Weighted cluster bounds for the Hubbard model on the square lattice at n = 1/2

Spin-½ electrons move on an infinite two-dimensional lattice. The bond vectors, in the lattice basis, are (1,0), (0,1). Each site has four bonds.

  H = −Σ_bonds t T_ij + Σ_sites U d_i,

with T_ij = Σ_σ (c†_iσ c_jσ + h.c.), n_i = n_i↑ + n_i↓ and d_i = n_i↑ n_i↓. Here t = 1 and U = 2. There are n = 1/2 electrons per site, and e is the ground-state energy per site. How well do clusters of 2 to 8 sites, and stars, bound e from below?

Bounds are rounded outwards (lower ones down, upper ones up), and levels are rounded down unless marked “about”. Unless stated otherwise, gaps and percentages come from the printed numbers.

Single bonds. Sharing each site's terms equally among its bonds writes H as a sum of two-site operators h.
  2 per cell: h = −T_12 + 0.5(d_1 + d_2). Its covalent and even ionic singlets form [[0, −2], [−2, 0.5]]. With N = 0 to 4 electrons the lowest levels are 0, −1, 0.25 − 0.25√65 ≥ −1.7656, −0.5 and 1.
A bond holds N = 1 on average, and that level lies on the levels' lower convex hull, so e ≥ 2 × [−1] = −2.0000.

Stars. Give each site its own terms, with μ = −0.8, and half of each of its bonds. Its neighbours then enter through a single orbital 2, with hopping ½√(Σt²).
  Σt² = 4 × 1², so h = −T_12 + 2 d_1 + 0.8 n_1, with lowest levels 0, 0.4 − 0.2√29 ≥ −0.6771, −1.2343, 2.2 − 0.2√74 ≥ 0.4795 and 3.6 for N = 0 to 4.
So e ≥ −1.2343 − 0.8 × 0.5 = −1.6343.

Upper bounds come from trial states. Uncorrelated sites, filled at random so as to minimize just the on-site terms, have energy 0. A Hartree–Fock state with no appreciable local spins and about equal densities on all sites gives e ≤ −1.1873. Separate strips holding 7/8 of the bonds, in matrix-product states of bond dimension 50, give e ≤ −1.0858. A gap is the distance from a lower bound to −1.1873, relative to the energy 1.1873 gained over the uncorrelated sites.

Anderson's clusters. Averaging a ground state over the lattice's symmetries keeps its energy and gives equivalent terms equal means. So if a cluster operator h has the same total coefficient, for each type of term, as one cell of H − μ Σ n_i, then e − 0.5μ = ⟨h⟩, which is at least the lowest level λ of h over all sectors of particle number and Sᶻ. Each bound has its own best μ, and a cluster's means refer to a mixture of the lowest states of h with the right density. The table gives the lower bound on e when each total is shared equally, and when the shares are optimized. Sites are named by position, so 10 is the site at (1,0).
row | sites | shape | bonds | largest sector | equal weights | optimized | gap | seconds
(a) | 00 01 10 | path | 2 | 9 | −2.0088 | −1.9020 | 60% | <0.1
(b) | 00 01 10 11 | 4-ring | 4 | 36 | −1.8927 | −1.8927 | 59% | <0.1
(c) | 00 01 02 11 | star | 3 | 36 | −2.1599 | −1.8910 | 59% | <0.1
(d) | 00 01 02 10 11 | 4-ring, one dangling site | 5 | 100 | −1.7331 | −1.6763 | 41% | 0.2
(e) | 01 10 11 12 21 | star | 4 | 100 | −1.8674 | −1.6277 | 37% | 0.2
(f) | 00 01 02 10 11 12 | two 4-rings | 7 | 400 | −1.5763 | −1.5085 | 27% | 0.4
(g) | 01 02 10 11 12 21 | 4-ring, two dangling sites | 6 | 400 | −1.7065 | −1.5654 | 32% | 0.5
(h) | 00 01 02 10 11 12 21 | two 4-rings, one dangling site | 8 | 1225 | −1.5223 | −1.4455 | 22% | 2
(i) | 00 01 02 10 11 12 20 21 | three 4-rings | 10 | 4900 | −1.5236 | −1.4254 | 20% | 11
(j) | 01 02 10 11 12 13 21 22 | two 4-rings, two dangling sites | 9 | 4900 | −1.5159 | −1.4088 | 19% | 5
With equal weights (c) and (i) each lose to some smaller cluster. Optimized, (f) with 6 sites beats every equal-weight row. At equal size, optimized (c) beats (b), (e) beats (d) and (j) beats (i) despite having fewer bonds.

Number the sites as listed, from 1. Row (a) has bonds 12 13. Its optimized weights, at μ = −3.4, round to
  h = −2(T_12 + T_13)/2 + 1.07 d_1 + 0.93(d_2 + d_3)/2 + 1.71 n_1 + 1.69(n_2 + n_3)/2.
With 0, 1, 2, … electrons the lowest levels are about 0.00, −0.201, −0.203, 0.80, 2.04, 5.16, 8.80. The proved minimum gives e ≥ −0.2026 − 3.4 × 0.5 = −1.9026. A separate certificate, not shown, has less rounded coefficients, and its own minimum over all particle numbers gives −1.9020.

Row (e) has bonds 13 23 34 35. Its optimized weights, at μ = −0.77, round to
  h = −2(T_13 + T_23 + T_34 + T_35)/4 + 0.66(d_1 + d_2 + d_4 + d_5)/4 + 1.34 d_3 − 0.1(n_1 + n_2 + n_4 + n_5)/4 + 0.87 n_3.
The levels are about 0.00, −0.67, −1.243, −1.241, −1.241, −1.225, −1.10, −0.97, −0.84, 0.93, 3.54. The proved minimum gives e ≥ −1.2431 − 0.77 × 0.5 = −1.6281. A separate certificate with less rounded coefficients gives −1.6277.

Row (f) has bonds 12 14 23 25 36 45 56. Its optimized weights, at μ = −1.1, round to
  h = −1.37(T_12 + T_23 + T_45 + T_56)/4 − 0.32(T_14 + T_36)/2 − 0.31 T_25 + 0.62(d_1 + d_3 + d_4 + d_6)/4 + 1.38(d_2 + d_5)/2 + 0.56(n_1 + n_3 + n_4 + n_6)/4 + 0.54(n_2 + n_5)/2.
The levels are about 0.00, −0.51, −0.956, −0.961, −0.959, −0.90, −0.83, −0.44, −0.01, 0.63, 1.38, 2.70, 4.20. The proved minimum gives e ≥ −0.9611 − 1.1 × 0.5 = −1.5111. A separate certificate with less rounded coefficients gives −1.5085.

Row (j) has bonds 12 14 25 34 45 47 56 58 78. In its certificate, at μ = −1.31, h is the sum over rows of the coefficient times the average of the operators.
operators | equal share | mean at equal shares (uncertified) | optimized coefficient, rounded
T_ij, total −2:
  T_12, T_78 | 2/9 | 0.81 | −0.22
  T_14, T_25, T_47, T_58 | 4/9 | 0.82 | −0.94
  T_34, T_56 | 2/9 | 0.81 | −0.4
  T_45 | 1/9 | 0.64 | −0.44
d_i, total 2:
  d_1, d_2, d_7, d_8 | 1/2 | 0.03 | 0.27
  d_3, d_6 | 1/4 | 0.01 | 0.05
  d_4, d_5 | 1/4 | 0.09 | 1.68
n_i, total 1.31:
  n_1, n_2, n_7, n_8 | 1/2 | 0.50 | 0.4
  n_3, n_6 | 1/4 | 0.31 | 0.14
  n_4, n_5 | 1/4 | 0.68 | 0.77
The levels are about 0.00, −0.41, −0.743, −0.752, −0.754, −0.750, −0.733, −0.67, −0.60, −0.43, −0.26, −0.01, 0.27, 0.76, 1.38, 2.86, 4.62. The proved minimum gives e ≥ −0.7543 − 1.31 × 0.5 = −1.4093. A separate certificate with less rounded coefficients gives −1.4088. Equal weights let ⟨n_4⟩ exceed ⟨n_3⟩ by 0.37, and the optimum brings both to about 0.50.

Reweighting (j) gains 0.1071, or 33% of its gap at equal weights. By the unrounded bounds of separate runs, reweighting only n_i gives 48% of that gain, only d_i gives 45% and only T_ij gives 6%. Reweighting all but n_i gives 72%, all but d_i gives 83% and all but T_ij gives 60%.

The gap 0.2215 of (j) splits among the terms of H by the difference of their uncertified means:
term | coefficient per site | mean in the bound | in the best trial state | part of the gap
T_ij | −2 | 0.743 | 0.656 | 0.174
d_i | 2 | 0.038 | 0.062 | 0.048

Result: −1.4088 ≤ e ≤ −1.1873, a gap of 19%. The lower bound comes from the separate certificate for row (j).